Frustrating spins 1 on a centred cube

All 9 sites have spin s = 1. H = Σ J Sᵢ·Sⱼ over 20 bonds:
J = 2 on 1–2, 1–4, 1–6, 2–3, 2–7, 3–4, 3–8, 4–5, 5–6, 5–8, 6–7, 7–8
J = 1 on 1–9, 3–9, 5–9, 7–9
J = x on 2–9, 4–9, 6–9, 8–9
As x rises from 0, bound the first point x* at which the ground state's total spin changes.

Bounds are rounded outwards (lower ones down, upper ones up), and the intercepts and slopes of the states' lines are rounded up. Percentages come from the printed bounds.

Write H = A + xB. For x ≤ 0, Lieb–Mattis applies to the sublattices {1,3,5,7} and {2,4,6,8,9}, of spins 4×1 = 4 and 5×1 = 5, so S = 1. Let E be the lowest energy with S = 1, and F that of the other 9 sectors. Certified diagonalization (0.5 s) gives, at x = 0:
S | multiplets | energy ≥ | slope ⟨B⟩ ≤
0 | 232 | −30.594 | −0.999
1 | 603 | −34.674 | 3.888
2 | 750 | −31.862 | 3.829
3 | 672 | −27.625 | 3.767
4 | 468 | −21.946 | 3.725
The 5 sectors left out have energy ≥ −14.816.

Split B into solvable pieces, with S(…) summing spins:
  S₉·S(2,4,6,8) ≥ −1×(4 + 1) = −5
So B ≥ −5. By Weyl, F ≥ −31.862 − 5x while E's state at x = 0 gives E ≤ −34.673 + 3.888x, so x* ≥ 2.811/8.888 ≥ 0.316.

E and F are concave, so they lie above their chords and below their states' lines ⟨A⟩ + x⟨B⟩. The spin holds while one of E's lines is under F's chords, and has changed once one of F's lines is under E's chords. A coarse scan first finds the spin changed at x = 1, so start there.
x = 1: E ≥ −31.157 with line −31.156 + 0.001x, and F ≥ −31.594 (S = 0) with line −30.593 − 0.999x.
  −34.673 + 3.888x minus F's chord is −2.811 at 0 and 0.809 at 1, so x* ≥ 1×2.811/3.62 ≥ 0.77.
  −30.593 − 0.999x minus E's chord is 4.081 at 0 and −0.435 at 1, so x* ≤ 1×4.081/4.516 ≤ 0.91.
x = 0.85: E ≥ −31.479 with line −34.206 + 3.21x, and F ≥ −31.444 (S = 0) with line −30.593 − 0.999x.
  [0, 0.85] is safe: at worst, at 0.85, −31.477 < −31.444.
  −34.206 + 3.21x minus F's chord is −0.0335 at 0.85 and 0.598 at 1, so x* ≥ 0.85 + 0.15×0.0335/0.6315 ≥ 0.8579.
  −30.593 − 0.999x minus E's chord is 0.03685 at 0.85 and −0.435 at 1, so x* ≤ 0.85 + 0.15×0.03685/0.47185 ≤ 0.8618.
x = 0.864: E ≥ −31.4339 with line −34.1291 + 3.1196x, and F ≥ −31.4573 (S = 0) with line −30.5932 − 0.9999x.
  −34.1291 + 3.1196x minus F's chord is −0.03344 at 0.85 and 0.0235344 at 0.864, so x* ≥ 0.85 + 0.014×0.03344/0.0569744 ≥ 0.8582.
  −30.5932 − 0.9999x minus E's chord is 0.035885 at 0.85 and −0.0232136 at 0.864, so x* ≤ 0.85 + 0.014×0.035885/0.0590986 ≤ 0.8586.

So 0.8582 ≤ x* ≤ 0.8586. The width is 0.047% of the lower end, and Weyl's bound reached 37% of that end. To first order in x, S = 0 would cross at (−30.594 + 34.674)/(3.888 + 0.999) ≈ 0.835. Classical spins start to cant near 0.857. Further diagonalization finds a ground state with S = 0 at x = 0.861 and 1; S = 1 at x = 1.5, 2, 3, 5 and 10.